A strict-correlation bound on the ground state of three electrons hopping on 11 sites of a simple cubic lattice

A finite lattice model has three spin-polarized electrons, at most one per site. The sites are A (1,1,0), B (0,0,1), C (0,1,1), D (1,1,1), E (0,0,2), F (1,0,2), G (2,0,2), H (1,1,2), J (2,1,2), K (3,1,2), L (1,2,2). The Coulomb pair energy 100/r is rounded to w = 100, 71, 58, 50, 45, 41, 35, 32, 30 at squared distances r² = 1, 2, 3, 4, 5, 6, 8, 10, 11. An attraction −w to each of D, F and L (−140 on the site itself) gives the rounded site energies v = A −190, B −183, C −216, D −282, E −203, F −261, G −203, H −300, J −213, K −135, L −261. With n_i counting the particles on site i, the Hamiltonian is Ĥ = T + Σ v_i n_i + W, where W is the total repulsion and T hops with amplitude −t = −10 along the bonds AD, BC, BE, CD, DH, EF, FG, FH, GJ, HJ, HL, JK. E₀ is its lowest eigenvalue.

Bounds are rounded outwards (lower ones down, upper ones up). Gaps come from the printed numbers.

The pair energies are
   B   C   D   E   F   G   H   J   K   L
A 58  71 100  41  45  41  50  45  35  45
B    100  71 100  71  45  58  41  30  41
C        100  71  58  41  71  45  32  58
D             58  71  58 100  71  45  71
E                100  50  71  45  32  45
F                    100 100  71  45  50
G                         71 100  71  45
H                            100  50 100
J                                100  71
K                                     45

Upper bounds. Without hopping, the best configuration (list of occupied sites) is DFL, with repulsion 71 + 71 + 50 = 192 and site energy −804, so E₀ ≤ −612. A trial vector from diagonalizing 165 states gives E₀ ≤ −627.55, with ⟨n⟩ = A 0.05, B 0.001, C 0.05, D 0.87, E 0.04, F 0.86, G 0.05, H 0.13, J 0.004, K 4×10⁻⁵, L 0.94. Gaps are relative to the 15.55 that hopping gains.

Lower bounds. For any potential u, Ĥ = (T + Σ (v_i + u_i) n_i) + (W − Σ u_i n_i). The first part describes free fermions, and is at least the sum of its lowest filled levels, which are rounded down here. The second is classical, and is at least its minimum over the 165 configurations.
1. Take u = 0. The filled levels sum to −309.28 − 281.40 − 263.12 = −853.80. The classical minimum is 108, at AEK. So E₀ ≥ −745.80 (gap 760%).
2. Take u = −v, which leaves bare hopping. The filled levels sum to −25.58 − 16.41 − 13.66 = −55.65. The classical minimum is 192 − 804 = −612, at DFL. So E₀ ≥ −667.65 (gap 258%).
3. Take the mean field of the trial occupations, Σ_{j≠i} w_ij ⟨n_j⟩, rounded and shifted: u = (55, 56, 82, 29, 69, 9, 68, 153, 87, 8, 0). The filled levels sum to −262.13 − 255.88 − 254.05 = −772.06. The classical minimum is 183 − 303 = −120, at CGH. So E₀ ≥ −892.06 (gap 1701%).
4. Maximize over u, which is Kohn–Sham theory with the strictly correlated functional, and round: u = (13, 17, 38, 78, 34, 60, 30, 128, 63, 0, 67). The filled levels sum to −214.21 − 208.16 − 196.77 = −619.14. The classical minimum is 162 − 175 = −13, at AEH (tied with AHL, BHL, CGH, CHJ, CHK, DFL and EHL). So E₀ ≥ −632.14 (gap 30%).

Before u is rounded, mixtures of the free ground states and of the classical minima share one density, A 0.07, B 0.01, C 0.09, D 0.81, E 0.06, F 0.81, G 0.08, H 0.19, J 0.01, K 0.0002, L 0.88 (uncertified; rounding makes them total 3.01). The determinant of the filled levels is itself a trial state, with energy at most −625.8. The gap of 4.59 has two sources: the trial vector lies 1.08 above step 4's sum of levels and 3.51 above its classical minimum. Eight of the vector's likeliest configurations are
configuration | repulsion W | Σu | W − Σu above its minimum | probability
DFL | 71 + 71 + 50 = 192 | 205 | 0 | 0.715
DFH | 71 + 100 + 100 = 271 | 266 | 18 | 0.040
DGL | 58 + 71 + 45 = 174 | 175 | 12 | 0.039
CFL | 58 + 58 + 50 = 166 | 165 | 14 | 0.036
DEL | 58 + 71 + 45 = 174 | 179 | 8 | 0.036
AFL | 45 + 45 + 50 = 140 | 140 | 13 | 0.035
DHL | 100 + 71 + 100 = 271 | 273 | 11 | 0.032
FHL | 100 + 50 + 100 = 250 | 255 | 8 | 0.030

Changing the hopping, with u optimized anew and each gap relative to that hopping's gain:
t | E₀ ≥, with u = 0 | E₀ ≥, best u | E₀ ≤ | gap
2 | −735.5 | −612.998 | −612.696 | 43%
5 | −737.8 | −617.86 | −616.23 | 39%
10 | −745.8 | −632.14 | −627.55 | 30%
20 | −773.7 | −672.08 | −662.13 | 20%
50 | −900.6 | −816.82 | −799.79 | 9.1%
200 | −1706.5 | −1635.13 | −1617.11 | 1.8%